Cutting a C₂₂H₁₆ anion with four hexagons into fragments: lower bounds in the Hubbard model

The neutral parent is C₂₂H₁₆, with the SMILES C=CC=Cc1cccc2c3ccccc3c3ccccc3c12. Its 22 carbons, numbered in that order, have one π orbital each, and the 25 bonds are 1–2–…–22, 5–22, 9–22, 10–15 and 16–21. The Hamiltonian is H = −t Σ hᵢⱼ + U Σ nᵢ↑nᵢ↓, where hᵢⱼ = Σσ (c†ᵢσ cⱼσ + h.c.) hops along a bond. Here t = 1 and U = 2, so energies are in units of t.

We bound E₀, the lowest energy of this finite lattice model with 23 π electrons, using interacting pieces of at most six atoms.

Bounds are rounded outwards (lower ones down, upper ones up, after a tiny safety margin that can shift even round values), unless marked “about”. Gaps and percentages come from the printed numbers.

From above, the best determinant found gives −17.845 and a matrix-product state of bond dimension 300 gives E₀ ≤ −19.175, with a hopping energy of −28.4. For a lower bound, put xᵢ = nᵢ − 1 and qᵢ = xᵢ²/2. Since Σxᵢ = 1, the on-site terms equal 2Σqᵢ + 1, and any multiple μ(Σxᵢ − 1) can be subtracted. If H is cut into pieces, E₀ is at least the sum of their lowest eigenvalues, each taken over all electron numbers N and spins S (Anderson's bound).

Start with the bonds. Each term is shared equally among those of the 25 pieces that contain it. Here μ = 2.4, which leaves a constant of 3.4. Like pieces share a row.

piece | how many | N, S | energy ≥
−h₁₂ + 2q₁ + q₂ − 2.4x₁ − 1.2x₂ | 1 | 3, 1/2 | −2.110
−h₂₃ + q₂ + q₃ − 1.2(x₂ + x₃) | 10 | 3, 1/2 | −1.701
−h₄₅ + q₄ + (2/3)q₅ − 1.2x₄ − 0.8x₅ | 7 | 2, 0 | −1.653
−h₅,₂₂ + (2/3)(q₅ + q₂₂) − 0.8(x₅ + x₂₂) | 7 | 2, 0 | −1.695

So E₀ ≥ 3.4 − 2.110 − 10×1.701 − 7×1.653 − 7×1.695 = −39.156. The pieces' ground states disagree: ⟨q₂⟩ is 0.167 in {1, 2} but 0.250 in {2, 3} (the trial state has 0.183). Moving a little of a term to the piece where it contributes the higher energy raises the sum.

The next table tunes the shares, then adds a free-electron piece that spans the whole graph (its minimum is −Σ|one-electron levels|), and then lets overlapping pieces trade terms Sᵢ·Sⱼ, xᵢxⱼ and longer hops that cancel in the sum. Each entry has its own tuned μ. A piece that lies inside a larger one is dropped. A linking piece is a bond that those rings miss, with its neighbours if that makes at most six.

pieces | how many | atoms in each | equal | tuned | free piece | trades | gap/hopping energy | seconds
bonds | 25 | 2 | −37.76 | −37.52 | −25.46 | −25.46 | 22% | 5.4
stars (an atom and its neighbours) | 21 | 3–4 | −23.71 | −22.31 | −22.05 | −21.69 | 8.9% | 11
connected triples | 35 | 3 | −26.11 | −25.05 | −22.79 | −22.47 | 12% | 18
hexagons with linking pieces | 7 | 4–6 | −23.60 | −22.69 | −21.26 | −21.00 | 6.4% | 21
connected sets of four | 59 | 4 | −26.66 | −21.88 | −21.62 | −20.84 | 5.9% | 160
bonds with all their neighbours | 24 | 4–6 | −23.99 | −21.73 | −21.46 | −20.32 | 4.0% | 110

For the bonds with all their neighbours, the three steps remove 47%, 6% and 24% of the equal shares' gap. The connected sets of four end above the hexagons with linking pieces, although the latter have up to six atoms. Without the free piece, the tuned bonds do worse than simply dropping U, which gives about −29.80.

Here is a whole certificate on the hexagons with linking pieces, with the shares from the column “free piece” rounded. Here μ = 0.7, which leaves a constant of 1.7. One piece is left with no terms. A piece's slack is its mean in the trial state less its bound.

piece | copies | N, S | energy ≥ | slack
−0.95h₁₂ − 0.9h₂₃ − 0.5h₃₄ + 2(q₁ + q₂) + 1.8q₃ + 0.65q₄ − 0.7(x₁ + x₂) − 0.5x₃ − 0.35x₄ | 1 | 5, 1/2 | −2.153 | 0.090
−0.3h₃₄ − 0.6h₄₅ − 0.35(h₅₆ + h₅,₂₂) + 0.2q₃ + 1.35q₄ + 1.5q₅ + 0.3q₆ + 0.4q₂₂ − 0.15x₃ − 0.3(x₄ + x₅) − 0.05(x₆ + x₂₂) | 1 | 5, 1/2 | −1.267 | 0.215
−0.4h₅₆ − 0.2h₅,₂₂ − 0.9h₆₇ − 0.85h₇₈ − 0.5h₈₉ − 0.25h₉,₂₂ + 0.5q₅ + 1.7q₆ + 2(q₇ + q₈) + 1.5q₉ + 0.8q₂₂ − 0.25x₅ − 0.55x₆ − 0.6(x₇ + x₈) − 0.4x₉ − 0.2x₂₂ | 1 | 6, 0 | −2.469 | 0.274
−0.15(h₉,₁₀ + h₉,₂₂) − 0.1(h₁₀,₁₅ + h₁₅,₁₆ + h₁₆,₂₁) − 0.2h₂₁,₂₂ + 0.5(q₉ + q₂₁) + 0.4(q₁₀ + q₁₅ + q₁₆) + 0.8q₂₂ − 0.15(x₉ + x₁₀ + x₁₅ + x₁₆ + x₂₁) − 0.25x₂₂ | 1 | 7, 1/2 | −0.542 | 0.337
−0.55(h₁₀,₁₁ + h₁₄,₁₅) − 0.25h₁₀,₁₅ − 0.85h₁₁,₁₂ − 0.95h₁₂,₁₃ − 0.9h₁₃,₁₄ + 1.6(q₁₀ + q₁₅) + 2(q₁₁ + q₁₂ + q₁₃ + q₁₄) − 0.45(x₁₀ + x₁₅) − 0.6(x₁₁ + x₁₃ + x₁₄) − 0.65x₁₂ | 1 | 6, 0 | −3.187 | 0.274
−0.55(h₁₆,₁₇ + h₂₀,₂₁) − 0.25h₁₆,₂₁ − 0.85h₁₇,₁₈ − 0.9(h₁₈,₁₉ + h₁₉,₂₀) + 1.6q₁₆ + 2(q₁₇ + q₁₈ + q₁₉ + q₂₀) + 1.5q₂₁ − 0.45(x₁₆ + x₂₁) − 0.6(x₁₇ + x₂₀) − 0.65(x₁₈ + x₁₉) | 1 | 7, 1/2 | −3.147 | 0.283
−0.05(h₁₂ + h₁₂,₁₃) − 0.1(h₂₃ + h₆₇ + h₁₃,₁₄ + h₁₈,₁₉ + h₁₉,₂₀) − 0.2h₃₄ − 0.4h₄₅ − 0.25h₅₆ − 0.45(h₅,₂₂ + h₁₀,₁₁ + h₁₄,₁₅ + h₁₆,₁₇ + h₂₀,₂₁) − 0.15(h₇₈ + h₁₁,₁₂ + h₁₇,₁₈) − 0.5h₈₉ − 0.85h₉,₁₀ − 0.6h₉,₂₂ − 0.65(h₁₀,₁₅ + h₁₆,₂₁) − 0.9h₁₅,₁₆ − 0.8h₂₁,₂₂ − 0.05(x₃ + x₄ + x₁₂ + x₁₈ + x₁₉) − 0.15(x₅ + x₉) − 0.1(x₆ + x₇ + x₈ + x₁₀ + x₁₁ + x₁₃ + x₁₄ + x₁₅ + x₁₆ + x₁₇ + x₂₀ + x₂₁) − 0.2x₂₂ | 1 | free | −10.294 | 0.711

So E₀ ≥ 1.7 − 2.153 − 1.267 − 2.469 − 0.542 − 3.187 − 3.147 − 10.294 = −21.359. The slacks add up to 2.184, which is this certificate's gap, and 33% of that lies in the free piece. The best entry in the table of all the cuts gives −20.32 ≤ E₀ ≤ −19.175.